Barta and Temple with polynomials for a quadratic-plus-quartic potential in a disc

(a) A particle in the unit disc, with ψ = 0 on the boundary, has H = −∇² + V with V = 4r⁴ − 30r² (ħ²/2m = 1). E₀ is its lowest energy. Enclose E₀.
(b) As in (a), with V = 20r⁴ − 30r².
(c) As in (a), with V = 30r⁴ − 30r².

Bounds are rounded outwards (lower ones down, upper ones up), the second level without V is rounded down, and energy variances are rounded up. Gaps and percentages come from the rounded numbers as printed.

(a) The ground state has no node, so work among radial states. Here ∇²ψ = ψ″ + ψ′/r, with weight r.

If ψ > 0 inside, Barta's inequality gives E₀ ≥ inf U, where U = Hψ/ψ.

For ψ = (1 − r²)(1 + r²) = 1 − r⁴, Hψ = −14r² + 4r⁴ + 30r⁶ − 4r⁸, and
  (1 − r)(1 + r)(1 + r²)(U + 4) = 4 − 14r² + 30r⁶ − 4r⁸ = r²(r² − 1/2)²(26 − 4r²) + 27(r² − 41/108)² + 47/432 ≥ 0
so E₀ ≥ −4.

For ψ = (1 − r²)(1 + 3r²/2 − 11r⁴/10) = 1 + r²/2 − 13r⁴/5 + 11r⁶/10, Hψ = −2 + 58r²/5 − 253r⁴/5 + 80r⁶ − 217r⁸/5 + 22r¹⁰/5, and
  (10 + 15r² − 11r⁴)(U + 21/10) = 1 + 255r²/2 − 4331r⁴/10 + 390r⁶ − 44r⁸ = (r² − 5/8)²[r²(335 − 44r²) + 147/80] + (r² − 17/32)² ≥ 0
so E₀ ≥ −21/10 = −2.1.

Without V the second level of this sector is j² > 30, with j the second zero of the Bessel function of order 0. As
  V + 26 = 26 − 30r² + 4r⁴ = (1 − r²)(26 − 4r²) ≥ 0
H's second level is E₁ ≥ 30 − 26 = 4 = ρ. If E₁ ≥ ρ, then (H − E₀)(H − ρ) ≥ 0, so a state of mean energy η < ρ and variance σ² gives Temple's bounds η − σ²/(ρ − η) ≤ E₀ ≤ η.

For ψ = 1 − r², (H + 1)ψ = 5 − 31r² + 34r⁴ − 4r⁶. Averaging over the normalized measure, ⟨rⁿ⟩ = 2/(n + 2). Then
  ‖ψ‖² = ⟨1 − 2r² + r⁴⟩ = 1 − 1 + 1/3 = 1/3
  (ψ, (H + 1)ψ) = ⟨5 − 36r² + 65r⁴ − 38r⁶ + 4r⁸⟩ = 5 − 18 + 65/3 − 19/2 + 4/5 = −1/30
  ‖(H + 1)ψ‖² = ⟨25 − 310r² + 1301r⁴ − 2148r⁶ + 1404r⁸ − 272r¹⁰ + 16r¹²⟩ = 25 − 155 + 1301/3 − 537 + 1404/5 − 136/3 + 16/7 = 464/105
so η = −1 + (−1/30)/(1/3) = −11/10 and σ² = (464/105)/(1/3) − (1/10)² = 9273/700. Thus E₀ ≥ −11/10 − (9273/700)/(4 + 11/10) = −440/119 > −3.70.

So −2.10 ≤ E₀ ≤ −1.10, a gap of 14% of the kinetic energy (6.93). Numerically (uncertified) E₀ ≈ −1.501. On the same scale the lower bounds −4.00, −2.10 and −3.70 miss it by 36%, 8.6% and 32%, and the upper by 5.8%.

(b) For ψ = (1 − r²)(1 + r²) = 1 − r⁴, Hψ = −14r² + 20r⁴ + 30r⁶ − 20r⁸, and
  (1 − r)(1 + r)(1 + r²)(U + 2) = 2 − 14r² + 18r⁴ + 30r⁶ − 20r⁸ = (r² − 1/4)²[20r²(1 − r²) + 23] + (25/4)(r² − 3/10)² ≥ 0
so E₀ ≥ −2.

For ψ = (1 − r²)(1 + r² − 4r⁴/5) = 1 − 9r⁴/5 + 4r⁶/5, Hψ = −6r²/5 − 44r⁴/5 + 54r⁶ − 60r⁸ + 16r¹⁰, and
  (5 + 5r² − 4r⁴)(U + 23/60) = 23/12 − 49r²/12 − 773r⁴/15 + 220r⁶ − 80r⁸ = (r² − 1/4)²[r²(180 − 80r²) + 92/3] + 64r⁴/5 ≥ 0
so E₀ ≥ −23/60 > −0.384.

As
  V + 45/4 = 45/4 − 30r² + 20r⁴ = 20(r² − 3/4)² ≥ 0
H's second level is E₁ ≥ 30 − 45/4 > 18 = ρ.

For ψ = 1 − r²/2 − r⁴ + r⁶/2, Hψ = 2 − 14r² + 17r⁴ + 20r⁶ − 35r⁸ + 10r¹⁰. Averaging over the normalized measure, ⟨rⁿ⟩ = 2/(n + 2). Then
  ‖ψ‖² = ⟨1 − r² − 7r⁴/4 + 2r⁶ + r⁸/2 − r¹⁰ + r¹²/4⟩ = 1 − 1/2 − 7/12 + 1/2 + 1/10 − 1/6 + 1/28 = 27/70
  (ψ, Hψ) = ⟨2 − 15r² + 22r⁴ + 53r⁶/2 − 69r⁸ + 16r¹⁰ + 40r¹² − 55r¹⁴/2 + 5r¹⁶⟩ = 2 − 15/2 + 22/3 + 53/8 − 69/5 + 8/3 + 40/7 − 55/16 + 5/9 = 793/5040
  ‖Hψ‖² = ⟨4 − 56r² + 264r⁴ − 396r⁶ − 411r⁸ + 1700r¹⁰ − 1070r¹² − 1060r¹⁴ + 1625r¹⁶ − 700r¹⁸ + 100r²⁰⟩ = 4 − 28 + 88 − 99 − 411/5 + 850/3 − 1070/7 − 265/2 + 1625/9 − 70 + 100/11 = 2929/6930
so η = (793/5040)/(27/70) = 793/1944 and σ² = (2929/6930)/(27/70) − (793/1944)² < 0.93. Thus E₀ ≥ 793/1944 − 0.93/(18 − 793/1944) > 0.355.

So 0.355 ≤ E₀ ≤ 0.408, a gap of 0.85% of the kinetic energy (6.23). Numerically (uncertified) E₀ ≈ 0.3927. On the same scale the lower bounds −2.000, −0.384 and 0.355 miss it by 38%, 12% and 0.61%, and the upper by 0.25%.

(c) For ψ = (1 − r²)(1 + r²/2) = 1 − r²/2 − r⁴/2, Hψ = 2 − 22r² + 45r⁴ − 15r⁸, and
  (1 − r)(1 + r)(2 + r²)(U + 1) = 6 − 45r² + 89r⁴ − 30r⁸ = (r² − 1/4)²[(1 − r²)(45 + 30r²) + 243/8] + 8(r² − 51/128)² + 39/2048 ≥ 0
so E₀ ≥ −1.

For ψ = (1 − r²)(1 + r²/2 − r⁴/2) = 1 − r²/2 − r⁴ + r⁶/2, Hψ = 2 − 14r² + 27r⁴ + 15r⁶ − 45r⁸ + 15r¹⁰, and
  (2 − r²)(1 + r²)(U − 1/4) = 7/2 − 97r²/4 + 121r⁴/4 + 60r⁶ − 30r⁸ = (r² − 1/4)²[r²(45 − 30r²) + 437/8] + 11/128 + r²/4 ≥ 0
so E₀ ≥ 1/4 = 0.25.

As
  V + 15/2 = 15/2 − 30r² + 30r⁴ = 30(r² − 1/2)² ≥ 0
H's second level is E₁ ≥ 30 − 15/2 > 22 = ρ.

For ψ = 1 − 3r²/4 − 3r⁴/4 + r⁶/2, (H − 1)ψ = 2 − 69r²/4 + 141r⁴/4 − r⁶/2 − 75r⁸/2 + 15r¹⁰. Averaging over the normalized measure, ⟨rⁿ⟩ = 2/(n + 2). Then
  ‖ψ‖² = ⟨1 − 3r²/2 − 15r⁴/16 + 17r⁶/8 − 3r⁸/16 − 3r¹⁰/4 + r¹²/4⟩ = 1 − 3/4 − 5/16 + 17/32 − 3/80 − 1/8 + 1/28 = 383/1120
  (ψ, (H − 1)ψ) = ⟨2 − 75r²/4 + 747r⁴/16 − 13r⁶ − 1155r⁸/16 + 489r¹⁰/8 + 133r¹²/8 − 30r¹⁴ + 15r¹⁶/2⟩ = 2 − 75/8 + 249/16 − 13/4 − 231/16 + 163/16 + 19/8 − 15/4 + 5/6 = 7/48
  ‖(H − 1)ψ‖² = ⟨4 − 69r² + 7017r⁴/16 − 9745r⁶/8 + 17757r⁸/16 + 2637r¹⁰/2 − 3161r¹² + 1095r¹⁴ + 5565r¹⁶/4 − 1125r¹⁸ + 225r²⁰⟩ = 4 − 69/2 + 2339/16 − 9745/32 + 17757/80 + 879/4 − 3161/7 + 1095/8 + 1855/12 − 225/2 + 225/11 = 26249/36960
so η = 1 + (7/48)/(383/1120) = 1639/1149 and σ² = (26249/36960)/(383/1120) − (490/1149)² < 1.9. Thus E₀ ≥ 1639/1149 − 1.9/(22 − 1639/1149) > 1.334.

So 1.334 ≤ E₀ ≤ 1.427, a gap of 1.6% of the kinetic energy (5.99). Numerically (uncertified) E₀ ≈ 1.4151. On the same scale the lower bounds −1.000, 0.250 and 1.334 miss it by 40%, 19% and 1.4%, and the upper by 0.20%.